A stack of two layers of electrons

Fermions with the Coulomb interaction fill parallel planes, each with density 1/(πr_s²) and a neutralizing background in that plane, with no tunnelling. In Hartree units, we bound the ground-state energy per particle, ε, for d = 0.4, 1 and 3.

Layer | Height z | Charge | r_s | Flavours | Principal masses
1 | 0 | −1 | 1.5 | 4 | 5
2 | d | −1 | 0.8 | 4 | 2, 18

Bounds on ε are rounded outwards (lower ones down, upper ones up). Gaps and the trial's gain come from the printed numbers.

A layer with ν flavours has kinetic energy at least t = 1/(ν m r_s²), and its Fermi sea has the exchange energy −8/(3π√ν r_s), with m the masses' geometric mean and exchange reduced by the ellipse. From above, each layer is independently a sea, a polarized sea or a crystal (a polarized determinant of Gaussians on a triangular lattice). Let x be its share of the particles.

Layer | Share x | t | Exchange | Best state | Kinetic | Potential
1 | 64/289 | 0.022222 | −0.283 | crystal | 0.1276 | −0.6289
2 | 225/289 | 0.065104 | −0.493 | polarized | 0.2604 | −0.9861
So Σxt = 0.055608 and ε ≤ −0.676.

From below (Onsager, Lieb–Narnhofer), smear each charge of layer i, and its background, over a ball of radius Rᵢ, and let zᵢⱼ be the layers' distances. By Newton's theorem that can only lower repulsion. The smeared energy is positive, once the self-energies 3x/(5R) are added. A sheet's potential is −2πn|z|, so unsmearing the backgrounds costs xᵢ⟨|zᵢⱼ + h − h′| − zᵢⱼ⟩/r_s,j² for each ordered pair of layers, h and h′ being heights in their balls. Within a layer that's 18xR/(35r_s²). For hollow shells 3/5 and 18/35 become 1/2 and 2/3.

d = 0.4 | 1 | 2
R | 0.84 | 0.79
R/r_s | 0.56 | 0.99
self-energy | 0.158181 | 0.591301
own background | 0.042519 | 0.494238
The overlap 1–2 (0.84 + 0.79 > 0.4) costs 0.091374. So ε ≥ 0.055608 − 0.749482 − 0.536757 − 0.091374, which certifies −1.323.

d = 1 | 1 | 2
R | 1.13 | 0.83
R/r_s | 0.75 | 1.0
self-energy | 0.117586 | 0.562805
own background | 0.057198 | 0.519263
The overlap 1–2 (1.13 + 0.83 > 1) costs 0.016575. So ε ≥ 0.055608 − 0.680391 − 0.576461 − 0.016575, which certifies −1.218.

d = 3 | 1 | 2
R | 1.62 | 0.86
R/r_s | 1.1 | 1.1
self-energy | 0.082020 | 0.543172
own background | 0.082001 | 0.538031
No two layers' balls overlap. So ε ≥ 0.055608 − 0.625192 − 0.620032, which certifies −1.190.

ε ≥ | d = 0.4 | d = 1 | d = 3
equal shells | −1.383 (R = 0.64) | −1.280 (R = 0.72) | −1.269 (R = 0.76)
unequal shells | −1.383 | −1.269 | −1.239
unequal balls | −1.323 | −1.218 | −1.190
best gap/0.732, the trial's gain over Σxt | 88% | 74% | 70%